The curvature of the energy in N for the spin-3/2 XXZ model on a square

The bonds ⟨ij⟩ are 1–2, 1–4, 2–3, 3–4. H = Σ J [SᵢˣSⱼˣ + SᵢʸSⱼʸ + Δ SᵢᶻSⱼᶻ], in the sector whose total Sᶻ is N below its maximum. With E(N) the lowest eigenvalue, is G = E(N + 1) + E(N − 1) − 2E(N) positive?
  N = 3; J = 4; Δ = −2

Bounds are rounded outwards (lower ones down, upper ones up). Percentages come from the rounded numbers as printed.

Take N = 2. Turn sites 1 and 3 by π about z, which reverses the sign of the transverse terms (Marshall). Label each site by its number m of steps down from Sᶻ = 3/2, and write each coefficient as ψ times the root of the product of the binomial coefficients C(3, m). No off-diagonal element is positive, so by Perron–Frobenius some ground state is nonnegative and has every symmetry. Up to the site permutations (1 2 3 4) and (1 3), the amplitudes (with their weights) are ψ₁ on 2000 (12), ψ₂ on 1100 (36), ψ₃ on 1010 (18). The weight w counts the configurations that share an amplitude, times that product. H is symmetric for the squared norm Σ wψ², and ⟨H⟩ = Σ wψ(Hψ)/Σ wψ². On the amplitudes, H acts as
  (Hψ)₁ = −24ψ₁ − 24ψ₂
  (Hψ)₂ = −8ψ₁ − 32ψ₂ − 12ψ₃
  (Hψ)₃ = −24ψ₂ − 24ψ₃
For any positive ψ, the lowest level is a weighted average of the entry-by-entry ratios Hψ/ψ, as the overlap of ψ with that nonnegative ground state shows. So the least ratio is a lower bound (Barta), while ⟨H⟩ is an upper bound. ψ = (21, 23, 21) gives Hψ = (−1056, −1156, −1056), with ratios of about −50.29, −50.26, −50.29. The least gives E(2) ≥ −352/7 ≥ −50.2858, and ⟨H⟩ = (−266112 − 957168 − 399168)/(5292 + 19044 + 7938) ≤ −50.2710.

Take N = 3. The amplitudes (with their weights) are ψ₁ on 3000 (4), ψ₂ on 2100 (72), ψ₃ on 2010 (36), ψ₄ on 1110 (108). Now
  (Hψ)₁ = −36ψ₂
  (Hψ)₂ = −2ψ₁ − 24ψ₂ − 6ψ₃ − 12ψ₄
  (Hψ)₃ = −12ψ₂ − 24ψ₄
  (Hψ)₄ = −8ψ₂ − 8ψ₃ − 28ψ₄
ψ = (16, 19, 16, 19) gives Hψ = (−684, −812, −684, −812), with ratios of about −42.75, −42.74, −42.75, −42.74. The least gives E(3) ≥ −171/4 = −42.75, and ⟨H⟩ = (−43776 − 1110816 − 393984 − 1666224)/(1024 + 25992 + 9216 + 38988) ≤ −42.7386.

Take N = 4. The amplitudes (with their weights) are ψ₁ on 3100 (24), ψ₂ on 3010 (12), ψ₃ on 2200 (36), ψ₄ on 2110 (216), ψ₅ on 2101 (108), ψ₆ on 2020 (18), ψ₇ on 1111 (81). Now
  (Hψ)₁ = −6ψ₂ − 12ψ₃ − 18ψ₅
  (Hψ)₂ = −12ψ₁ + 24ψ₂ − 36ψ₄
  (Hψ)₃ = −8ψ₁ − 8ψ₃ − 24ψ₄
  (Hψ)₄ = −2ψ₂ − 4ψ₃ − 14ψ₅ − 4ψ₆ − 12ψ₇
  (Hψ)₅ = −4ψ₁ − 28ψ₄ − 8ψ₅
  (Hψ)₆ = −48ψ₄ + 24ψ₆
  (Hψ)₇ = −32ψ₄ − 8ψ₇
ψ = (34, 27, 37, 34, 37, 27, 37) gives Hψ = (−1272, −984, −1384, −1272, −1384, −984, −1384), with ratios of about −37.41, −36.44, −37.41, −37.41, −37.41, −36.44, −37.41. The least gives E(4) ≥ −636/17 ≥ −37.4118, and ⟨H⟩ = (−1037952 − 318816 − 1843488 − 9341568 − 5530464 − 478224 − 4147848)/(27744 + 8748 + 49284 + 249696 + 147852 + 13122 + 110889) ≤ −37.3737.

Hence G ≥ −37.4118 − 50.2858 − 2·(−42.7386) = −2.2204 and G ≤ −37.3737 − 50.271 − 2·(−42.75) = −2.1447, a range of 3.5% of the uncertified numerical value −2.168. So G < 0, and N = 3 minimizes E − μN at no chemical potential μ.